He⁺ in a spherical cavity with a screening cloud: Temple and Lehmann bounds

In atomic units, H = −½∇² − 2/r + 1 − (4/27)r² acts in the 3D continuum region r < 1.5, with ψ = 0 at r = 1.5. The terms after the first two are the potential of a uniform cloud of charge −1 that fills the ball. Enclose E, the second level with ℓ = 0. Levels are counted within that sector.

Bounds, including intermediate ones, are rounded outwards (lower ones down, upper ones up). Gaps and percentages come from the printed numbers.

If E < ρ ≤ E₃, the third level, then (H − E)(H − ρ) ≥ 0. That gives Temple's E ≥ ⟨H⟩ − variance/(ρ − ⟨H⟩) whenever ⟨H⟩ < ρ. The terms 1 − (4/27)r² are at least 2/3. Removing the wall at r = 1.5 lowers every level, to the Coulomb level n = 3, so E₃ ≥ −2²/(2·3²) + 2/3 ≥ 0.4444. A share 0.32 of the kinetic energy holds −2/r above its level n = 1, −2/0.32. The other 0.68 sees the empty cavity, whose third level exceeds 19.73, so E₃ ≥ 0.68·19.73 − 2/0.32 + 2/3 ≥ 7.833. The tangent 2/r ≤ (1/8)/r² + 8 turns the empty cavity's Bessel order 1/2 into 0. That function's third positive zero exceeds 8.653, so E₃ ≥ 8.653²/4.5 − 8 + 2/3 ≥ 9.305. Rounding down, take ρ = 9.

Put r = 1.5x and write the radial function as f(x). On 0 < x < 1,
  Hf = [−2x f″ − 4f′ − (12 − 9x + 3x³)f]/(9x).
The measure is x² dx, and f needs f(1) = 0. The first four basis functions are
  f₁ = 1 − x,  Hf₁ = −(8/9)/x + 7/3 − x − (1/3)x² + (1/3)x³
  f₂ = x − x²,  Hf₂ = −(4/9)/x + (7/3)x − x² − (1/3)x³ + (1/3)x⁴
  f₃ = x² − x³,  Hf₃ = −4/3 + (4/3)x + (7/3)x² − x³ − (1/3)x⁴ + (1/3)x⁵
  f₄ = x³ − x⁴,  Hf₄ = −(8/3)x + (28/9)x² + (7/3)x³ − x⁴ − (1/3)x⁵ + (1/3)x⁶
i, j | ⟨fᵢ, fⱼ⟩ | ⟨fᵢ, Hfⱼ⟩ | ⟨Hfᵢ, Hfⱼ⟩
1, 1 | 1/30 | −13/1890 | 1711/11340
1, 2 | 1/60 | 11/1512 | 359/2520
2, 2 | 1/105 | 59/3780 | 10849/62370
1, 3 | 1/105 | 31/3780 | 2311/20790
2, 3 | 1/168 | 11/756 | 2081/11880
3, 3 | 1/252 | 599/41580 | 23063/108108
1, 4 | 1/168 | 1/140 | 25661/249480
2, 4 | 1/252 | 73/5940 | 125137/694980
3, 4 | 1/360 | 1069/83160 | 2300209/9729720
4, 4 | 1/495 | 976/81081 | 111284/405405

The 2×2 secular equation 2268ε² − 12132ε − 9161 = 0 has roots −0.67095 and 6.0202 (rounded up), so E ≤ 6.0202. Lehmann's vector, which maximizes the Temple bound, is near
  f = f₁ − 5f₂ = 1 − 6x + 5x²,
  Hf = (4/3)/x + 7/3 − (38/3)x + (14/3)x² + 2x³ − (5/3)x⁴,
with ⟨H⟩ = 587/198 ≈ 2.965 and variance 20.56. Subtracting 20.56/6.035 ≈ 3.407 gives E ≥ −0.45.
The 3×3 secular equation 5346ε³ − 122418ε² + 431877ε + 395495 = 0 has roots −0.75075, 5.3994 and 18.251 (rounded up), so E ≤ 5.3994. Lehmann's vector is near
  f = 2f₁ − 6f₂ + 3f₃ = 2 − 8x + 9x² − 3x³,
  Hf = (8/9)/x + 2/3 − 12x + (37/3)x² − (1/3)x³ − 3x⁴ + x⁵,
with ⟨H⟩ = 2663/495 ≈ 5.38 and variance 4.185. Subtracting 4.185/3.62 ≈ 1.16 gives E ≥ 4.22.
The 4×4 secular equation ε⁴ − 60.4460ε³ + 916.864ε² − 2821.50ε − 2684.84 ≈ 0 has roots −0.75630, 5.3392, 17.195 and 38.669 (rounded up), so E ≤ 5.3392. Lehmann's vector is near
  f = 5f₁ − 11f₂ − 6f₃ + 9f₄ = 5 − 16x + 5x² + 15x³ − 9x⁴,
  Hf = (4/9)/x + 59/3 − (188/3)x + (70/3)x² + (97/3)x³ − (32/3)x⁴ − 5x⁵ + 3x⁶,
with ⟨H⟩ = 356662/66573 ≈ 5.357 and variance 0.4416. Subtracting 0.4416/3.643 ≈ 0.121 gives E ≥ 5.236.

More polynomials close the gap, which is given relative to Δ = E₃ − E ≈ 10.5:
functions | Ritz upper | Temple with Ritz's vector | Lehmann lower | gap/Δ | seconds
2 | 6.1 | −1.9 | −0.5 | 0.63 | 0.002
3 | 5.4 | 4.2 | 4.2 | 0.11 | 0.003
4 | 5.340 | 5.114 | 5.249 | 0.0087 | 0.005
5 | 5.3326 | 5.3272 | 5.3302 | 2.3e-4 | 0.006
7 | 5.3324900 | 5.3324860 | 5.3324884 | 1.5e-7 | 0.009
9 | 5.33248990395 | 5.33248990306 | 5.33248990365 | 2.9e-11 | 0.01

The lower bound that each floor gives, with four functions (the last is min Hψ/ψ for a polynomial with two nodes):
floor | ρ | Lehmann
free atom | 0.4444 | no bound
shared kinetic energy | 7.833 | 5.1982
inverse-square tangent | 9.305 | 5.2579
local energy | 15.8 | 5.3267
At ρ = 9, raising the lower bound from 5.249 to 5.33248990365 closes 92% of the 4-function gap.

Local-energy bounds on the lowest level at four values of ℓ:
ℓ | lower | upper
0 | −0.757 | −0.756
1 | 2.811 | 2.812
2 | 6.030 | 6.031
3 | 9.655 | 9.656
So E lies above the lowest levels of ℓ = 0 and 1, and below every level of ℓ = 2 and 3.